Lowest level of a polyomino of 18 squares with repulsive and attractive walls

· A B C D ·
E F G H I J
K L M N O P
Q · · · R ·

In the union of these 18 unit squares, a particle has the energy ∫|∇ψ|² + ∮αψ², so that ∂ψ/∂n + αψ = 0 on the boundary. Here α = −2 along the left of EKQ, the bottom of Q and the right of R; and α = 3 on every other wall. Bound the lowest eigenvalue λ, in the continuum, and decide its sign. Which shared edges matter most to the lower bound?

Bounds are rounded outwards (lower ones down, upper ones up). Gaps and losses come from the printed numbers.

A constant ψ gives λ ≤ (3×17 − 2×5)/18 = 41/18. Along a straight run of squares, the energy per unit probability is at least the lowest level of an interval with the same length and end coefficients.

direction | runs | length | α at the ends | level ≥
along x | ABCD | 4 | 3, 3 | 0.4553
along x | EFGHIJ, KLMNOP | 6 | −2, 3 | −4.0000
along x | Q, R | 1 | −2, 3 | −3.9390
along y | AFL, BGM, CHN | 3 | 3, 3 | 0.7411
along y | DIOR | 4 | 3, 3 | 0.4553
along y | EKQ | 3 | −2, 3 | −4.0000
along y | JP | 2 | 3, 3 | 1.4219

No square's two runs are cheaper than E's, so slicing gives λ ≥ −8.

From above, try a piecewise bilinear ψ with these corner values:

· 0 0 0 0 0 ·
0 0 0 0 0 0 0
0 0 0 0 0 0 0
1 0 0 0 0 0 0
9 1 · · 0 0 ·

Summed over A to R, ∫|∇ψ|² = (0 + 0 + 0 + 0 + 0 + 0 + 0 + 0 + 0 + 0 + 4 + 0 + 0 + 0 + 0 + 0 + 292 + 0)/6 = 148/3 and ∫ψ² = (0 + 0 + 0 + 0 + 0 + 0 + 0 + 0 + 0 + 0 + 4 + 0 + 0 + 0 + 0 + 0 + 406 + 0)/36 = 205/18. The integral of ψ² is 61 where α = −2 and 1/3 where α = 3. So λ ≤ −258/41 ≤ −6.292.

Hersch's method gives each shared edge its own number p, and adds p∫ψ² over that edge to the energy on one side and −p∫ψ² on the other, which changes nothing in total. Each square then separates into intervals with these Robin coefficients at their ends (α at walls), and λ is at least the lowest square's level. The table gives each interval's two coefficients and its ground state, with rounded constants and coordinates measured within the square, and adds up the exact levels, each rounded down.

square | x ends: ground state | y ends: ground state | level ≥
A | (3, 1.505): sin(1.75x + 0.53) | (−3.317, 3): cosh(3.32(1−y) + 1.5) | 3.0693 − 11.0054 = −7.9361
B | (−1.505, 2.883): sinh(1.45(1−x) + 0.55) | (−2.419, 3): sinh(2.41(1−y) + 1.1) | −2.1067 − 5.8314 = −7.9381
C | (−2.883, 2.868): cosh(2.88(1−x) + 3.0) | (−0.579, 3): sin(0.612(1−y) + 0.20) | −8.3120 + 0.3742 = −7.9378
D | (−2.868, 3): sinh(2.87(1−x) + 1.9) | (−0.62, 3): sin(0.536(1−y) + 0.18) | −8.2231 + 0.2874 = −7.9357
E | (−2, 1.334): cosh(2.01(1−x) + 0.80) | (−1.985, 3): sinh(1.97(1−y) + 0.79) | −4.0583 − 3.8771 = −7.9354
F | (−1.334, 3.043): sinh(1.24(1−x) + 0.43) | (−2.532, 3.317): sinh(2.53(1−y) + 1.0) | −1.5480 − 6.3890 = −7.9370
G | (−3.043, 2.887): cosh(3.04(1−x) + 1.8) | (0.028, 2.419): sin(1.15(1−y) + 0.44) | −9.2621 + 1.3248 = −7.9373
H | (−2.887, 2.95): sinh(2.89(1−x) + 2.3) | (−0.07, 0.579): cos(0.632y + 0.11) | −8.3337 + 0.3989 = −7.9348
I | (−2.95, 3.139): sinh(2.95(1−x) + 1.7) | (0.227, 0.62): cos(0.872y − 0.25) | −8.6996 + 0.7610 = −7.9386
J | (−3.139, 3): cosh(3.14(1−x) + 1.9) | (0.35, 3): sin(1.39(1−y) + 0.43) | −9.8550 + 1.9197 = −7.9353
K | (−2, 3.41): sinh(1.98(1−x) + 0.66) | (−2.004, 1.985): cosh(2.00(1−y) + 2.7) | −3.9199 − 4.0175 = −7.9374
L | (−3.41, 3.052): cosh(3.41(1−x) + 1.4) | (3, 2.532): sin(1.92y + 0.57) | −11.6310 + 3.6954 = −7.9356
M | (−3.052, 3.076): sinh(3.05(1−x) + 2.8) | (3, −0.028): sin(1.17y + 0.37) | −9.3144 + 1.3781 = −7.9363
N | (−3.076, 2.958): cosh(3.08(1−x) + 2.0) | (3, 0.07): sin(1.24y + 0.39) | −9.4634 + 1.5287 = −7.9347
O | (−2.958, 2.96): sinh(2.96(1−x) + 4.0) | (2.014, −0.227): sin(0.903y + 0.42) | −8.7498 + 0.8154 = −7.9344
P | (−2.96, 3): sinh(2.96(1−x) + 2.5) | (3, −0.35): sin(0.909y + 0.29) | −8.7610 + 0.8263 = −7.9347
Q | (−2, 3): sinh(1.98(1−x) + 0.80) | (−2, 2.004): sinh(2.00(1−y) + 3.4) | −3.9390 − 3.9998 = −7.9388
R | (3, −2): sinh(1.98x + 0.80) | (3, −2.014): sinh(2.00y + 0.80) | −3.9390 − 3.9971 = −7.9361

Hence λ ≥ −7.9388, set by Q. Subdividing tightens this. Each row below uses the optimal p on its grid for the lower bound, and Rayleigh–Ritz with piecewise biquadratic functions for the upper one. The best trial state's kinetic energy is 8.20. Graded parts grow as 1:3:5:… from both ends.

parts per side | numbers p | functions | lower | upper | gap/kinetic energy | time
1 | 25 | 95 | −7.9386 | −7.8128 | 1.5% | 10 ms
2 equal | 122 | 333 | −7.9384 | −7.9275 | 0.13% | 30 ms
4 graded | 532 | 1241 | −7.9381 | −7.9359 | 0.027% | 70 ms
8 graded | 2216 | 4785 | −7.93801 | −7.93782 | 0.0023% | 0.3 s
16 graded | 9040 | 18785 | −7.937985 | −7.937965 | 0.00024% | 1.4 s

The attraction pulls λ below zero, which the bilinear trial state is the first to prove.

The undivided squares give −7.939 with optimal p. Here one edge at a time is held at p = 0, a plain Neumann cut, and the others are re-optimized.

edge | size of its best p | λ ≥ | loss
K–Q | 2.00 | −8.205 | 0.266
K–L | 3.41 | −7.945 | 0.006
E–K | 1.99 | −7.944 | 0.005
F–L | 2.53 | −7.939 | <0.001
E–F | 1.33 | −7.939 | <0.001
F–G | 3.04 | −7.939 | <0.001
L–M | 3.05 | −7.939 | <0.001
A–F | 3.32 | −7.939 | <0.001
B–G | 2.42 | −7.939 | <0.001
A–B | 1.51 | −7.939 | <0.001
B–C | 2.88 | −7.939 | <0.001
C–D | 2.87 | −7.939 | <0.001
C–H | 0.58 | −7.939 | <0.001
D–I | 0.62 | −7.939 | <0.001

No other edge costs more than the last row. The largest p, 3.41 at K–L, isn't the most needed: its two squares hold 1.8% of the best trial state, and those of K–Q hold >99.9%.